Sturmian bounds for H₆⁵⁺ as a square umbrella

Nucleus 1 (charge 1) is at (0,0,0); nuclei 2–5 (charge 1) are at height z = −1.8, 2.1 from the z axis, at azimuths 0°, 90°, 180° and 270°; nucleus 6 (charge 1) is at (0,0,2.4). They are held fixed. An electron in ℝ³, at distances r₁, …, r₆ from them, has H = −½Δ − 1/r₁ − … − 1/r₆ in atomic units. We enclose its ground energy E.

Bounds are rounded outwards (lower ones down, upper ones up), and the ratios Mv/v up for E's lower bound and down for its upper one. Gaps and percentages of −E come from the printed bounds.

The point group C₄v makes the sites within {2–5} equivalent. The table gives the distances Rᵢⱼ, the potential of the other charges Zⱼ, and ⟨H⟩ (rounded up) in each nucleus's own 1s orbital. Distances, overlaps and matrices are shown rounded, but used unrounded.
site | to 1 | to 2 | to 3 | to 4 | to 5 | to 6 | Σ Zⱼ/Rᵢⱼ | 1s energy
1 | 0 | 2.77 | 2.77 | 2.77 | 2.77 | 2.4 | 1.86 | −2.32
2 | 2.77 | 0 | 2.97 | 4.2 | 2.97 | 4.70 | 1.49 | −1.97
6 | 2.4 | 4.70 | 4.70 | 4.70 | 4.70 | 0 | 1.27 | −1.75
Site 1 gives E ≤ −2.32, and merging all 6 units of charge gives E ≥ −18.

In the inner product of −½Δ + k²/2, k/rᵢ = Σₙ Pᵢₙ/n, where Pᵢₙ projects on the n² Sturmians of shell n about site i (hydrogen orbitals, all with exponent k). So H ≥ −k²/2 exactly when K = Σ ZᵢPᵢₙ/n is at most k (Birman–Schwinger). Past shell N, replacing 1/n by 1/(N+1) raises K and gives a lower bound on E, while replacing it by 0 gives an upper bound. As Σₙ Pᵢₙ = 1, either leaves a finite matrix.

For N = 1, K ≤ 3 + ½Σ ZᵢPᵢ₁, and that sum's nonzero eigenvalues are those of Mᵢⱼ = S(Rᵢⱼ)Zⱼ, with the overlap S(R) = (1+kR)e^(−kR). For a positive v, the top one lies between the least and greatest (Mv)ᵢ/vᵢ (Collatz–Wielandt). At k = 3.55, S(2.4) = 0.0019, S(2.77) = 0.00059 and the rest are under 0.0005. With v = 1 the greatest ratio is 1.005. So K ≤ 3 + 1.005/2 ≤ 3.55, and E ≥ −6.30125.
For the upper bound, K ≥ Σ ZᵢPᵢ₁. At k = 1.35, S(2.4) = 0.166, S(2.77) = 0.113, S(2.97) = 0.091, S(4.2) = 0.023 and S(4.70) = 0.013. Here are M, with its columns summed over equivalent sites, and a v:
M | 1 | 2–5 | 6 | v | Mv/v
1 | 1 | 0.453 | 0.166 | 4 | 1.422
2 | 0.113 | 1.205 | 0.013 | 3 | 1.364
6 | 0.166 | 0.052 | 1 | 2 | 1.409
So K reaches 1.364 ≥ 1.35, and E ≤ −0.91125.

More shells, with k tuned, give these bounds in interval arithmetic. Only functions invariant under C₄v are needed, as the ground state is positive.
N | functions | tail 6/(N+1) | lower | upper | gap/(−E) | time
1 | 3 | 3 | −6.13 | −0.93 | 214% | 20 ms
2 | 10 | 2 | −3.60 | −1.36 | 92% | 20 ms
3 | 22 | 3/2 | −2.73 | −1.83 | 37% | 10 ms
4 | 40 | 6/5 | −2.51 | −2.18 | 14% | 20 ms
6 | 104 | 6/7 | −2.447 | −2.399 | 2.0% | 30 ms
8 | 212 | 2/3 | −2.436 | −2.415 | 0.87% | 60 ms
12 | 612 | 6/13 | −2.4303 | −2.4243 | 0.25% | 0.3 s
16 | 1336 | 6/17 | −2.4290 | −2.4263 | 0.11% | 2.0 s
18 | 1850 | 6/19 | −2.4287 | −2.4267 | 0.082% | 3.6 s
From N = 12 to 18 the gap falls like N^−2.7. The upper bound passes site 1's −2.32 by N = 6. An uncertified Ritz calculation in 294 Gaussians gives −2.4279.

A cut only misprices the weight beyond it. Here, uncertified, are the N = 18 trial state's weights ⟨Pᵢₙ⟩ in percent, the Gaussians' ⟨1/rᵢ⟩ = −∂E/∂Zᵢ, and the same derivative of the N = 2 lower bound.
site | n=1 | 2 | 3 | 4 | 5 | 6 | n>6 | ⟨1/rᵢ⟩ | at N=2
1 | 42.8 | 31.4 | 16.8 | 6.3 | 0.9 | 0.7 | 1.1 | 0.880 | 1.66
2 | 5.2 | 12.0 | 26.0 | 32.5 | 16.7 | 2.7 | 4.9 | 0.430 | 1.02
6 | 1.2 | 4.8 | 16.1 | 30.5 | 28.5 | 12.5 | 6.4 | 0.333 | 1.19
So ⟨−½Δ⟩ ≈ −2.428 + 0.880 + 4×0.430 + 0.333 ≈ 0.51. Cutting only some sites from 12 shells to 2 drops the lower bound from −2.431 to −3.223 for {2–5} (33% of −E), −2.586 for {6} (6.4%) and −2.450 for {1} (0.78%).

Changing the charge of {2–5}, at N = 12:
charge | E
0.25 | [−1.3129, −1.3083]
0.5 | [−1.6487, −1.6434]
0.75 | [−2.0207, −2.0154]
1 | [−2.4303, −2.4243]
1.25 | [−2.885, −2.873]
1.5 | [−3.394, −3.368]
E is concave in it, with slope −4⟨1/r₂⟩. So the chords from 1 to 0.75 and 1.25 prove 0.40 ≤ ⟨1/r₂⟩ ≤ 0.461.